Exact dimer ground states of a spin-(3/2, 3/2, ½, ½) chain with two dimers per cell

Each cell n ∈ ℤ has spins aₙ, bₙ, cₙ and dₙ of lengths 3/2, 3/2, ½ and ½ (ħ = 1), in that order. With Tₙ = aₙ + bₙ and Uₙ = cₙ + dₙ,

H = D + λV, D = Σₙ [0.5 Tₙ² + Uₙ²], V = Σₙ [dₙ·Tₙ₊₁ + cₙ·Tₙ + cₙ₊₁·Uₙ].

Singlets on these dimers have energy 0. Bracket the range −λ₋ ≤ λ ≤ λ₊ in which no state is lower.

Bounds are rounded outwards (lower ones down, upper ones up), but values after ≈ are rounded to the nearest. Percentages come from the printed bounds.

If C is a spin, or a sum of spins, outside a dimer of total spin T, and has length at most ℓ, then −r T²/2 ≤ C·T ≤ ℓ T²/2, with r = 1 for ℓ = ½ and ℓ + 1 otherwise, the triplet being the worst case. H ≥ 0 as long as each dimer's term in D pays for its terms in λV.

For λ > 0, the terms of V, grouped by dimer, obey (dₙ₋₁ + cₙ)·Tₙ ≥ −2 Tₙ²/2 and cₙ₊₁·Uₙ ≥ −Uₙ²/2, so λ₊ ≥ 1/2. H is also the sum of the translates of

0.5 T₂² + 0.5 U₁² + 0.5 U₂² + λ[d₁·T₂ + c₂·T₂ + c₂·U₁],

which on c₁…d₂ first turns negative at |λ| = 1.2679 for total spin 0, 1.0000 for 1, 1.3508 for 2 and 1.7656 for 3 (and no sooner for any other), so λ₊ ≥ 1.

Any state with ⟨λV⟩ < 0 wins once |λ| > ⟨D⟩/|⟨V⟩|. Trial states that gained little or nothing are left out. As a product state that repeats every cell, couple b₁ with c₁ to total spin 1, pointing down, so that ⟨b₁·c₁⟩ = −5/4, ⟨bᶻ₁⟩ = −5/4 and ⟨cᶻ₁⟩ = 1/4; likewise a₂ with d₁, pointing up. Per cell this has ⟨D⟩ = 57/16 and ⟨V⟩ = −15/8, so λ₊ ≤ 19/10 ≈ 1.9000. The best state of a finite run, with singlets elsewhere, gives λ₊ ≤ 1.3508 on c₁…d₂ (total spin 1) and 1.3053 on c₁…b₃ (0). Matrix-product states of bond dimension χ give λ₊ ≤ 1.7521/1.3985 ≤ 1.2529 (χ = 4), 1.7691/1.6014 ≤ 1.1048 (χ = 8), 1.6791/1.5336 ≤ 1.0949 (χ = 16) and 1.6784/1.5400 ≤ 1.0899 (χ = 32). Sharing each term among its copies in a cluster, equally or optimally, gives these lower bounds on λ₊:

best cluster tried of each length | equal shares | optimized | short of 1.0899 by | time
c₁…c₂ | 0.813 | 0.813 | 25% | 0.03 s
c₁…d₂ | 0.9999 | 1 | 8.2% | 0.04 s
c₁…a₃ | 0.9999 | 0.9999 | 8.3% | 0.07 s
b₁…a₃ | 0.9999 | 0.9999 | 8.3% | 0.5 s
c₁…c₃ | 0.813 | 1.047 | 3.9% | 4 s

So 1.047 ≤ λ₊ ≤ 1.0899. The lower bound comes from the row c₁…c₃, and the upper from the state with χ = 32, by separate certificates that are not printed.

For λ < 0, the terms of −V, grouped by dimer, obey −(dₙ₋₁ + cₙ)·Tₙ ≥ −Tₙ²/2 and −cₙ₊₁·Uₙ ≥ −(1/2) Uₙ²/2, so λ₋ ≥ 1. H is also the sum of the translates of

0.5 T₂² + 0.5 U₁² + 0.5 U₂² + λ[d₁·T₂ + c₂·T₂ + c₂·U₁],

which on c₁…d₂ first turns negative at |λ| = 1.5000 for total spin 1, 1.5616 for 2, 1.7559 for 3 and 2.0000 for 4 (and no sooner for any other), so λ₋ ≥ 1.5.

As a product state that repeats every cell, point a₁, b₁, c₁, d₁ up. Per cell this has ⟨D⟩ = 8 and ⟨V⟩ = 7/2, so λ₋ ≤ 16/7 ≈ 2.2857. Finite runs give λ₋ ≤ 1.8508 on c₁…d₂ (total spin 1). Matrix-product states give λ₋ ≤ 1.52415/0.93674 ≤ 1.6271 (χ = 8), 1.41753/0.89056 ≤ 1.5918 (χ = 16) and 1.41233/0.89219 ≤ 1.583 (χ = 32). Clusters give these lower bounds on λ₋:

best cluster tried of each length | equal shares | optimized | short of 1.583 by | time
c₁…c₂ | 1.372 | 1.372 | 13% | 0.03 s
c₁…d₂ | 1.4999 | 1.5 | 5.2% | 0.04 s
b₁…d₂ | 1.4999 | 1.4999 | 5.2% | 0.08 s
b₁…a₃ | 1.4999 | 1.4999 | 5.2% | 0.5 s
c₁…c₃ | 1.372 | 1.541 | 2.7% | 4 s

So 1.541 ≤ λ₋ ≤ 1.583. The lower bound comes from the row c₁…c₃, and the upper from the state with χ = 32, by separate certificates that are not printed.